Barta's bound for the XXZ model on a 16-site fragment of the square lattice

For 16 spins 1/2, H = Σ (SᵢˣSⱼˣ + SᵢʸSⱼʸ + 2 SᵢᶻSⱼᶻ) over 21 bonds: 1–2, 1–4, 2–5, 3–4, 3–6, 4–5, 4–7, 5–8, 6–7, 7–8, 7–9, 8–10, 9–10, 9–12, 10–13, 11–12, 11–15, 12–13, 12–16, 13–14, 15–16. Bound the lowest energy E with total Sᶻ = 0, and the step from E to the lowest energy with Sᶻ = 1.

Bounds are rounded outwards (lower ones down, upper ones up) unless marked “about”, and the stars' minima are rounded down. Errors and the step's range come from the printed bounds.

Rotating the sublattice {1,3,5,7,10,12,14,15} by π about z (Marshall) makes every exchange element −1/2, so E ≥ min Hψ/ψ for any ψ > 0 on the 12,870 configurations with 8 spins down. If a counts antiparallel bonds, ψ = 1 has Hψ/ψ = 10.5 − 1.5a. As a is at most 21 and averages 21×2×8×8/(16×15) = 56/5, −21 ≤ E ≤ −6.300.

Take ψ = tᵃ with t = 1.45. Exchanging an antiparallel bond's spins adds −½t^(the change in a) to the diagonal energy. The worst configuration at each a:
a | configurations | down spins of the worst | Hψ/ψ
21 | 2 | {1,3,5,7,10,12,14,15} | −10.5 − ½(5t⁻² + t⁻³ + 9t⁻⁴ + 5t⁻⁵ + t⁻⁶) ≥ −13.315
19 | 16 | {2,4,6,8,9,12,13,15} | −8.5 − ½(3 + 6t⁻² + 2t⁻³ + 5t⁻⁴ + 2t⁻⁵ + t⁻⁶) ≥ −12.531
18 | 16 | {2,3,4,7,10,12,14,15} | −7.5 − ½(t + 2 + 2t⁻¹ + 6t⁻² + t⁻³ + 4t⁻⁴ + 2t⁻⁵) ≥ −12.114
17 | 104 | {1,3,5,7,9,12,14,15} | −6.5 − ½(t⁴ + 1 + 2t⁻¹ + 8t⁻² + t⁻³ + 3t⁻⁴ + t⁻⁵) ≥ −12.384
16 | 222 | {1,3,5,9,10,12,14,15} | −5.5 − ½(t⁵ + 2 + 10t⁻² + 3t⁻³) ≥ −12.576
15 | 488 | {1,3,4,5,10,12,14,15} | −4.5 − ½(t⁶ + t² + 2 + t⁻¹ + 5t⁻² + t⁻³ + 3t⁻⁴ + t⁻⁵) ≥ −13.314
14 | 930 | {2,4,6,7,9,12,14,15} | −3.5 − ½(t⁵ + t⁴ + 2 + 3t⁻¹ + 7t⁻²) ≥ −12.615
13 | 1610 | {1,3,4,5,10,12,13,15} | −2.5 − ½(t⁶ + 2t² + 4 + 2t⁻¹ + 4t⁻²) ≥ −12.891
12 | 2156 | {1,3,4,7,9,12,14,15} | −1.5 − ½(t⁵ + t⁴ + t³ + t² + 3 + t⁻¹ + 4t⁻²) ≥ −12.287
11 | 2496 | {1,3,4,5,10,11,12,13} | −0.5 − ½(t⁶ + 4t² + t + 4 + t⁻¹) ≥ −12.422
10 | 2182 | {2,6…10,14,15} | 0.5 − ½(t⁶ + t⁵ + 3t² + 4 + t⁻¹) ≥ −12.851
9 | 1380 | {1,3,4,5,11,12,13,14} | 1.5 − ½(t⁶ + t⁴ + t³ + 4t² + 1 + t⁻¹) ≥ −11.932
8 | 740 | {1…5,11,12,13} | 2.5 − ½(t⁶ + t⁴ + t³ + 4t² + 1) ≥ −10.587
7 | 336 | {1,3,4,6,7,9,11,12} | 3.5 − ½(2t⁵ + t⁴ + t³ + 3t²) ≥ −9.799
6 | 134 | {1,2,9…14} | 4.5 − ½(t⁵ + 3t⁴ + t³ + t²) ≥ −7.912
5 | 48 | {6…10,12,13,14} | 5.5 − ½(t⁶ + t⁴ + 3t²) ≥ −4.512
4 | 8 | {1,2,4,5,7,8,9,10} | 6.5 − ½(t⁵ + 3t⁴) ≥ −3.336
2 | 2 | {1…8} | 8.5 − ½(t⁵ + t⁴) ≥ 3.084
So E ≥ −13.315. Raising t worsens the row a = 15, and lowering it a = 21. Numerically, those values of a hold 3.9% and 53% of the true state's weight.

For comparison, a star of d bonds with Sᶻ = m has its lowest level at −Δ/4 − ½√((d+1)²/4 + (Δ² − 1)m²) if |m| ≤ (d − 1)/2, where Δ = 2 is the zz coupling. Its polarized states, at Δd/4, lie higher. H is the sum of the stars of 2, 3 and 4 bonds around {2,4,6,8,9,11,13,16}, with the minima −0.5 − ½√(1.5² + 3×0.5²), −0.5 − ½√(2² + 3×1²) and −0.5 − ½√(2.5² + 3×1.5²), so E ≥ −4×1.367 − 3×1.823 − 2.303 = −13.24.

The eigenvector certifies −12.09991 ≤ E ≤ −12.09990. Barta's and Rayleigh's bounds, each optimized, with parameters counted after symmetry and errors relative to that upper end:
  tᵃ (1 parameter): −13.315 (10%) and −11.429 (5.5%)
  a factor per bond (19 parameters, 0.2 s): −12.899 (6.6%) and −11.608 (4.1%)
  + pairs at distance 2 (45 parameters, 2 s): −12.420 (2.6%) and −11.881 (1.8%)
  + all pairs (91 parameters, 11 s): −12.305 (1.7%) and −12.055 (0.37%)
Rayleigh's best t is about 2.034, and at its unrounded value Barta's bound is about −60.7.

With 7 spins down, such functions give [−11.324, −11.048]. So by them alone the step lies between −11.324 + 12.055 = 0.731 and −11.048 + 12.305 = 1.257. That sector's eigenvector certifies [−11.07641, −11.07640], and the two eigenvectors narrow the difference to [1.02349, 1.02351].